Relaxation of a shock in a biased exclusion process with up to 2 particles a site

A particle hops from a site with a to a neighbour with b at rate u(a)v(b) times 4/5 to the right and 1/5 to the left, where u(1…2) = 1, 2 and v(0…1) = 3, 1. Detailed balance makes minus the generator similar to a symmetric H = Σhᵢ on the infinite chain. Bound Δ, the infimum of its positive spectrum over finite changes to the empty chain, the full chain and the kink that is empty on the left and full on the right.

All bounds are rounded outwards (lower ones down, upper ones up). The percentage width comes from the printed bounds, as does the percentage after “more than”, which is rounded up.

By occupations, minus the generator has these nonzero blocks on one bond:
01 10: [[3,−3], [−12,12]]/5, eigenvalues 0, 3
02 11 20: [[6,−6,0], [−4,5,−1], [0,−24,24]]/5, characteristic polynomial x(25x² − 175x + 246), eigenvalues 0, (35 − √241)/10, (35 + √241)/10
12 21: [[2,−2], [−8,8]]/5, eigenvalues 0, 2
The largest eigenvalue of any block is at most 51/10. The slowest blocks on two bonds are
001 010 100: [[3,−3,0], [−12,15,−3], [0,−12,12]]/5, eigenvalues 0, 9/5, 21/5
002 011 020 101 110 200: [[6,−6,0,0,0,0], [−4,8,−1,−3,0,0], [0,−24,30,0,−6,0], [0,−12,0,15,−3,0], [0,0,−4,−12,17,−1], [0,0,0,0,−24,24]]/5, eigenvalues 0, 1.46, 2.63, 4, 5.22, …
012 021 102 111 120 201 210: [[5,−2,−3,0,0,0,0], [−8,14,0,−6,0,0,0], [−12,0,18,−6,0,0,0], [0,−4,−4,10,−1,−1,0], [0,0,0,−24,26,0,−2], [0,0,0,−24,0,27,−3], [0,0,0,0,−8,−12,20]]/5, eigenvalues 0, 1.22, 2.99, 3.32, 4.57, …
022 112 121 202 211 220: [[6,−6,0,0,0,0], [−4,7,−2,−1,0,0], [0,−8,10,0,−2,0], [0,−24,0,30,−6,0], [0,0,−8,−4,13,−1], [0,0,0,0,−24,24]]/5, eigenvalues 0, 1.24, 2.26, 2.88, 5.10, …
122 212 221: [[2,−2,0], [−8,10,−2], [0,−8,8]]/5, eigenvalues 0, 6/5, 14/5

Upper bounds. A lone particle or hole has the band w(1 − (4/5)cos k), with w = 3 or 2, so Δ ≤ 2/5. A kink's sector has exactly one zero mode, so by min–max the second level of any truncation is at least Δ. The configurations …00122…, …001022…, …002122…, …0010022…, …0011122…, …0022122… give [[5,−3,−2,0,0,0], [−12,21,0,−3,−6,0], [−8,0,16,0,−6,−2], [0,−12,0,21,0,0], [0,−4,−4,0,15,0], [0,0,−8,0,0,16]]/5, whose lowest level is about 0.206 and whose second is at most 2.11. A droplet, a few particles in the empty chain or holes in the full one, has no zero mode, so its first level counts. It is taken up to translation, at k = 0. Keeping more and more configurations:
sector of | configurations kept | Δ ≤ | seconds, including any abandoned larger truncations
…0022… | 5, 19, 147 | 1.91, 1.19, 0.597 | 1
…00122… | 6, 22, 164 | 2.11, 1.05, 0.574 | 0.8
…00200… | 3, 5, 9, 15, 31 | 1.75, 1.30, 1.17, 1.15, 1.15 | 0.05
…002100… | 8, 19, 53, 134, 526 | 2.23, 1.77, 1.63, 1.61, 1.61 | 1
…22022… | 3, 5, 9, 15, 31 | 1.26, 0.923, 0.818, 0.796, 0.790 | 0.05
…220122… | 8, 19, 53, 134, 526 | 1.74, 1.34, 1.20, 1.17, 1.16 | 1

Lower bounds. Let εₘ be the least nonzero level of m consecutive terms with open ends. Terms more than 1 apart commute, so their products are ≥ 0, and ‖h‖ ≤ 5.1. Squaring the block and adding its translates, as Knabe did, then gives Δ ≥ (mεₘ − 5.1)/(m − 1), which no length below makes positive. Gosset and Mozgunov's weights j(m + 1 − j) on the terms give (28/27)(ε₆ − 153/280) at m = 6. More flexibly, a semidefinite program makes Σᵢⱼhᵢhⱼ/(m − |i − j|) − γΣhᵢ/m + Y⊗1 − 1⊗Y ≥ 0 on the block, where Y acts on the excited states of m − 1 terms, within each class of strings that they connect. Over all translates Y cancels and only distant products are missing, so H² ≥ γH and Δ ≥ γ.
m | largest matrix | εₘ ≥ | particles in it | Gosset–Mozgunov | unknowns in Y | γ | seconds
2 | 7 | 6/5 | 5 | none | 5 | 0.399999 | 0.04
3 | 19 | 0.8677 | 5 | none | – | not run | <0.01
4 | 51 | 0.7025 | 7 | none | – | not run | 0.02
5 | 141 | 0.6115 | 9 | none | – | not run | 0.05
6 | 393 | 0.5562 | 11 | 0.0101 | – | not run | 0.5

What mattered at m = 2. Each version of that inequality is limited by a worst block state (uncertified), whose products at distance 0, 1, … add up to about the best γ, in units of its energy.
version | % of its energy in the leading parts of h, by particles n on the bond | products by distance | γ
Y = 0 | n = 2: 54, n = 3: 24, n = 1: 22 | 2.252, −2.024 | 0.228
full | n = 3: 100 | 2.000, −1.600 | 0.399999

So 0.399999 ≤ Δ ≤ 2/5, a width of under 0.001% of the upper bound. No kink or droplet has a positive level more than 0.00025% below the lower of the lone particle's and hole's bands.